Free energy of the spin-½ Heisenberg antiferromagnet on the sodalite net with two types of bond at T = 3

The infinite sodalite net has sites A to F in each cell (x,y,z). With a bare letter meaning cell 0, the bonds of type 1 are the translates of A–D(1,0,0), A–E(0,0,−1), B–D, B–F(0,0,−1), C–E and C–F(1,0,0); those of type 2 are the translates of A–B, A–C, B–C(0,1,0), D–E(0,1,0), D–F and E–F. Each site has Pauli matrices σ = (X, Y, Z), and H is the sum of σᵢ·σⱼ over bonds of type 1 and (1/4) σᵢ·σⱼ over bonds of type 2. Bound f = −T ln tr e^(−H/T) per site.

Bounds are rounded outwards (lower ones down, upper ones up). Gaps and their scale Δ come from the printed numbers, and Δ is rounded up.

Cover the lattice with copies of a tile of N sites. The product of their Gibbs states gives Nf ≤ −T ln tr e^(−H_tile/T) + ⟨cut bonds⟩ (Gibbs–Bogoliubov). For a lower bound, put bonds related by H's symmetries in one class, and divide each coupling in the tile by the share of its class that the tiles keep. H is then the mean of that tiling's symmetric images, and as f is concave in H, Nf is at least the scaled tile's free energy.

The tile 1 = C(−1,0,−1), 2 = E(−1,0,−1), 3 = F(0,0,−1), 4 = A(−1,0,0), 5 = B, 6 = D has these levels.
total spin 0: −4 − 2√13, −6, −2 (×2), −4 + 2√13
total spin 1: −4 − 2√5, −1 − √17 (×2), −4 (×2), −4 + 2√5, 2, −1 + √17 (×2)
total spin 2: −2, 0 (×2), 4 (×2)
total spin 3: 6
The trace is e^(3.74) + 3e^(2.82) + e^(2) + 6e^(1.71) + 6e^(4/3) + … ≈ 189.539, and the cut bonds average zero, so f ≤ −2.6222. It lacks a class of bond, and so gives no lower bound.

These are the bounds from the tiles found to keep the most squared coupling, with times that leave out that search.
N | bonds kept | f ≥ | f ≤ | time
6 | 6 of 12 | – | −2.6222 | 0.01 s
12 | 14 of 24 | −2.8056 | −2.6267 | 2 s

Now order the sites by z, then y, then x, then letter. Give each a shield, a few earlier sites, and let h be its bonds to earlier sites. By strong subadditivity, f is at least the mean over sites of ⟨h⟩ − T[S(site and shield) − S(shield)]. Each term alone is at least −T ln λmax(R), where R is e^(−h/T) traced over the site.
A has the earlier neighbour E(0,0,−1), and R = 2.434. Its shield then grows by F(0,0,−1), F(1,0,−1), B(0,−1,0), A(−1,0,0).
B has the earlier neighbours A, F(0,0,−1), and R has eigenvalues 2.257, 2.526 (×3). Its shield then grows by A(−1,0,0), C(−1,0,0), E(0,1,−1).
C has the earlier neighbours A, B(0,−1,0), and R has eigenvalues 2.000, 2.059 (×3). Its shield then grows by D(0,−1,0), C(−1,0,0), D(1,−1,0).
D has the earlier neighbours B, A(−1,0,0), and R has eigenvalues 2.000, 3.214 (×3). Its shield then grows by C(−1,0,0), C, E(0,1,−1).
E has the earlier neighbours C, D(0,−1,0), and R has eigenvalues 2.257, 2.526 (×3). Its shield then grows by C(−1,0,0), D, E(−1,0,0).
F has the earlier neighbours E, D, C(−1,0,0), and R has eigenvalues 2.229 (×2), 2.434 (×2), 2.634 (×4). Its shield then grows by E(−1,0,0), F(−1,0,0).
So −(1/2) ln(2.434 × 2.526 × 2.059 × 3.214 × 2.526 × 2.634) gives f ≥ −2.81. The Markov entropy decomposition instead minimizes that mean over density matrices that agree wherever their images under H's symmetries overlap, with shields grown to k sites. Its gap to the best tiling's f ≤ −2.6267 is given relative to Δ = 0.604, the most that the best lower bound lets f lie below −T ln 2.
k | unknown averages | f ≥ | gap/Δ | time
1 | 10 | −2.7688 | 24% | 0.3 s
2 | 10 | −2.7544 | 21% | 0.3 s
3 | 32 | −2.7038 | 13% | 0.4 s
4 | 126 | −2.6854 | 9.7% | 1 s
5 | 519 | −2.6833 | 9.4% | 6 s

These are some uncertified averages in the density matrices that attain those bounds.
average | k = 1 | k = 2 | k = 5
⟨XX⟩ on A, D(1,0,0) | −0.425 | −0.429 | −0.385
⟨XX⟩ on A, B | −0.163 | −0.126 | −0.091
⟨ZZ⟩ on A, F(0,0,−1) | 0.222 | 0.107 | 0.053
⟨ZZ⟩ on A, B(0,−1,0) | 0.333 | 0.328 | 0.015
⟨ZZ⟩ on B, A(−1,0,0) | 0.333 | 0.333 | 0.111
⟨ZZ⟩ on E, C(−1,0,0) | 0.222 | 0.135 | 0.032

With translations as the only lattice symmetry, k = 4 gives −2.6891. For comparison, the high-temperature series −T ln 2 − (51/32)T⁻¹ − (65/64)T⁻² + (1445/1024)T⁻³ is no bound. It is set beside the bounds on f here.
T | k = 4 ≥ | tiles ≤ | series
12 | −8.458 | −8.450 | −8.457
6 | −4.450 | −4.431 | −4.446
3 | −2.686 | −2.626 | −2.671
3/2 | −2.174 | −2.005 | −2.135
3/4 | −2.145 | −1.884 | −1.106